The order of the low levels of OB¹¹⁺ at R = 1 bohr

Two electrons move in the continuum around fixed nuclei: O and B are a distance R apart, where R = 1. In atomic units Ĥ = h₁ + h₂ + 1/r₁₂, with h = −∇²/2 − 8/r_O − 5/r_B. Energies omit the nuclear repulsion, 40/1 = 40. The point group is C∞v, of whose rotations about the z axis only multiples of 45° are used to sort the states. Levels are numbered 1¹Σ⁺, 2¹Σ⁺, … in each sector. How much of their order can be proved?

Bounds are rounded outwards (lower ones down, upper ones up). Gaps come from the printed numbers.

The states of h below −5.5 are counted by the eigenvalues above 1 of its Birman–Schwinger kernel. Expanding that in 1300 Sturmians, with a bound on the rest, shows that eigenvalue number 19 is at most 0.969, so there are only 18: 8×σ + 4×π + δ. Gaussian orbitals |i⟩ approximate those, and 2×π + 4×σ more allow for correlation. Bounds on their residuals prove h ≥ Σ eᵢ|i⟩⟨i| − 5.5(1 − P), where P projects on all 26. These are the main ones used below, with their radius about the centre of charge, their mean inverse distance from each kind of centre (which shows where they sit) and their e:

orbital | √⟨r²⟩ | ⟨1/r_O⟩ | ⟨1/r_B⟩ | e
1σ | 0.437 | 8.00 | 1.01 | −37.039
2σ | 0.654 | 1.11 | 4.83 | −20.740
3σ | 0.601 | 2.11 | 1.95 | −13.339
1π | 0.704 | 1.99 | 1.07 | −12.864
4σ | 0.94 | 2.10 | 0.75 | −11.646
2π | 0.94 | 1.19 | 1.46 | −9.261
5σ | 1.2 | 0.85 | 1.42 | −8.496
1δ | 1.1 | 1.04 | 0.88 | −7.401

Without repulsion a configuration has its bare energy, the sum of its e. A state with an electron outside P is only known to lie above −37.039 − 5.5 = −42.539, a ceiling on every bound from these orbitals. Bazley's projection restores part of the repulsion: by Cauchy–Schwarz, 1/r₁₂ is at least the operator that is (Q r₁₂ Q)⁻¹ on a set Q of configurations and 0 elsewhere, so that replacement lowers every level. Here Q holds all 676 products, and the true Ĥ in the same space gives upper bounds (6.5 s). Each gap is relative to the level's distance below the one-electron ion at −37.015.

level | leading configuration (uncertified) | its bare energy | lower | upper | gap
1¹Σ⁺ | (1σ)² over 99% | −37.039 − 37.039 = −74.078 | −69.755 | −69.175 | 1.8%
1³Σ⁺ | 1σ 2σ over 99% | −37.039 − 20.740 = −57.779 | −56.704 | −56.673 | 0.16%
2¹Σ⁺ | 1σ 2σ over 99% | −37.039 − 20.740 = −57.779 | −56.684 | −56.647 | 0.19%
2³Σ⁺ | 1σ 3σ 98% | −37.039 − 13.339 = −50.378 | −48.734 | −48.659 | 0.64%
3¹Σ⁺ | 1σ 3σ 98% | −37.039 − 13.339 = −50.378 | −48.505 | −48.330 | 1.5%
1³Π | 1σ 1π 98% | −37.039 − 12.864 = −49.903 | −48.227 | −48.148 | 0.71%
1¹Π | 1σ 1π 97% | −37.039 − 12.864 = −49.903 | −48.094 | −47.956 | 1.3%
3³Σ⁺ | 1σ 4σ 98% | −37.039 − 11.646 = −48.685 | −47.071 | −47.001 | 0.70%
4¹Σ⁺ | 1σ 4σ 97% | −37.039 − 11.646 = −48.685 | −46.875 | −46.718 | 1.6%
2³Π | 1σ 2π 98% | −37.039 − 9.261 = −46.300 | −45.218 | −45.127 | 1.1%
2¹Π | 1σ 2π 96% | −37.039 − 9.261 = −46.300 | −45.171 | −45.046 | 1.6%
4³Σ⁺ | 1σ 5σ 99% | −37.039 − 8.496 = −45.535 | −44.750 | −44.704 | 0.60%
5¹Σ⁺ | 1σ 5σ 98% | −37.039 − 8.496 = −45.535 | −44.735 | −44.679 | 0.73%
1³Δ | 1σ 1δ over 99% | −37.039 − 7.401 = −44.440 | −43.536 | −43.376 | 2.5%
1¹Δ | 1σ 1δ over 99% | −37.039 − 7.401 = −44.440 | −43.535 | −43.370 | 2.6%

The same calculation puts every other level at −42.826 or above, so exactly 5·1 + 3·2 + 4·3 + 3·6 = 41 states lie lower, counting each level's spin and spatial degeneracy. The proved order is 1¹Σ⁺ < {1³Σ⁺, 2¹Σ⁺} < 2³Σ⁺ < 3¹Σ⁺ < 1³Π < 1¹Π < 3³Σ⁺ < 4¹Σ⁺ < {2³Π, 2¹Π} < {4³Σ⁺, 5¹Σ⁺} < {1³Δ, 1¹Δ}, with overlapping enclosures in braces.

Separate Temple–Lehmann bounds with correlated Gaussians narrow 1¹Σ⁺ to [−69.1951987, −69.1951492], 1³Σ⁺ to [−56.675585, −56.675445] and 1³Π to [−48.15996, −48.15781].

Where one configuration makes up at least half of both a triplet and a singlet of the same symmetry, the best of these enclosures test Hund's rule. The means are those of the pure configuration in each spin:

configuration | levels | ⟨r₁₂⟩ | ⟨1/r₁₂⟩ | singlet − triplet | lower level
1σ 2σ | 1³Σ⁺, 2¹Σ⁺ | 0.988, 0.985 | 1.09, 1.12 | [−0.008555, 0.028585] | undecided
1σ 3σ | 2³Σ⁺, 3¹Σ⁺ | 0.713, 0.684 | 1.73, 2.10 | [0.154, 0.404] | triplet
1σ 1π | 1³Π, 1¹Π | 0.674, 0.640 | 1.80, 2.07 | [0.06381, 0.20396] | triplet
1σ 4σ | 3³Σ⁺, 4¹Σ⁺ | 0.708, 0.687 | 1.69, 2.04 | [0.126, 0.353] | triplet
1σ 2π | 2³Π, 2¹Π | 1.07, 1.06 | 1.14, 1.21 | [−0.044, 0.172] | undecided
1σ 5σ | 4³Σ⁺, 5¹Σ⁺ | 1.41, 1.41 | 0.819, 0.842 | [−0.031, 0.071] | undecided
1σ 1δ | 1³Δ, 1¹Δ | 1.11, 1.11 | 1.04, 1.04 | [−0.159, 0.166] | undecided